Ground state of 9 logarithmic charges on the interval (0, 1) beside 2 fixed charges

9 classical unit charges move on the interval (0, 1), with the pair energy −ln|x − x′|. Each also has the energy U(x) = −(3/2) ln|x| − 3 ln|x − 1|, from a charge 3/2 fixed at 0 and a charge 3 fixed at 1. Find the lowest energy E₀, and how close small clusters come to it from below.

Bounds are rounded outwards (lower ones down, upper ones up). Gaps come from the printed bounds.

With the order fixed, every term is convex, so the energy lies above its tangent plane and a stationary point is that sector's minimum. Following Stieltjes, let y = Π(x − x_i). The force on x_i from the other mobile charges is y″/(2y′), and must equal U′ = −(3/2)/x − 3/(x − 1). So (x² − x)y″ + (9x − 3)y′ vanishes at all 9 zeros of y, and is a multiple of y. The leading power fixes the factor as 153.

The operator acts as x ↦ 9x − 3, x² ↦ 20x² − 8x, x³ ↦ 33x³ − 15x², x⁴ ↦ 48x⁴ − 24x³, x⁵ ↦ 65x⁵ − 35x⁴, x⁶ ↦ 84x⁶ − 48x⁵, x⁷ ↦ 105x⁷ − 63x⁶, x⁸ ↦ 128x⁸ − 80x⁷, x⁹ ↦ 153x⁹ − 99x⁸. Matching powers from the top, each coefficient is the one before times −99/25, −5/3, −21/23, −6/11, −1/3, −1/5, −15/133, −1/18, −1/51, so y is proportional to the shifted Jacobi polynomial 185725x⁹ − 735471x⁸ + 1225785x⁷ − 1119195x⁶ + 610470x⁵ − 203490x⁴ + 40698x³ − 4590x² + 255x − 5, with zeros at 0.04, 0.105, 0.194, 0.302, 0.422, 0.548, 0.672, 0.788, 0.888.

The energy needs only symmetric functions. The discriminant Π(x_i − x_j)² is 2⁸·3⁹·5⁻²⁵·7⁸·13⁷·17⁻⁸·19⁻¹⁰·23⁻¹⁴, while |y(0)| = 5⁻¹·17⁻¹·19⁻¹·23⁻¹ and |y(1)| = 2·5⁻²·7·13·17⁻¹·19⁻¹·23⁻¹. So
E₀ = −7 ln 2 − 4.5 ln 3 + 20 ln 5 − 7 ln 7 − 6.5 ln 13 + 8.5 ln 17 + 9.5 ln 19 + 11.5 ln 23,
which lies between 80.212098 and 80.212099.

Cluster bounds, for comparison. Averaging over all subsets of m charges, E is 72/(m(m − 1)) times the mean energy of a subset in the weaker field tU, with t = (m − 1)/8. The same equation gives a subset's minimum, here for some of the m. The last column is the gap per pair, relative to the unit coupling.
m | t | polynomial | best positions | minimum | factor | lower bound | gap
2 | 1/8 | 425x² − 374x + 33 | 0.099, 0.781 | 1.47129 | 36 | 52.966 | 76%
3 | 1/4 | 425x³ − 561x² + 187x − 11 | 0.075, 0.421, 0.824 | 5.39877 | 12 | 64.785 | 43%
4 | 3/8 | 98825x⁴ − 173932x³ + 97350x² − 18700x + 825 | 0.062, 0.277, 0.574, 0.847 | 11.72377 | 6 | 70.342 | 27%
6 | 5/8 | … | 0.049, 0.164, 0.328, 0.519, 0.708, 0.871 | 31.69548 | 12/5 | 76.069 | 12%
8 | 7/8 | … | 0.042, 0.119, 0.225, 0.353, 0.493, 0.635, 0.769, 0.884 | 61.55064 | 9/7 | 79.136 | 3.0%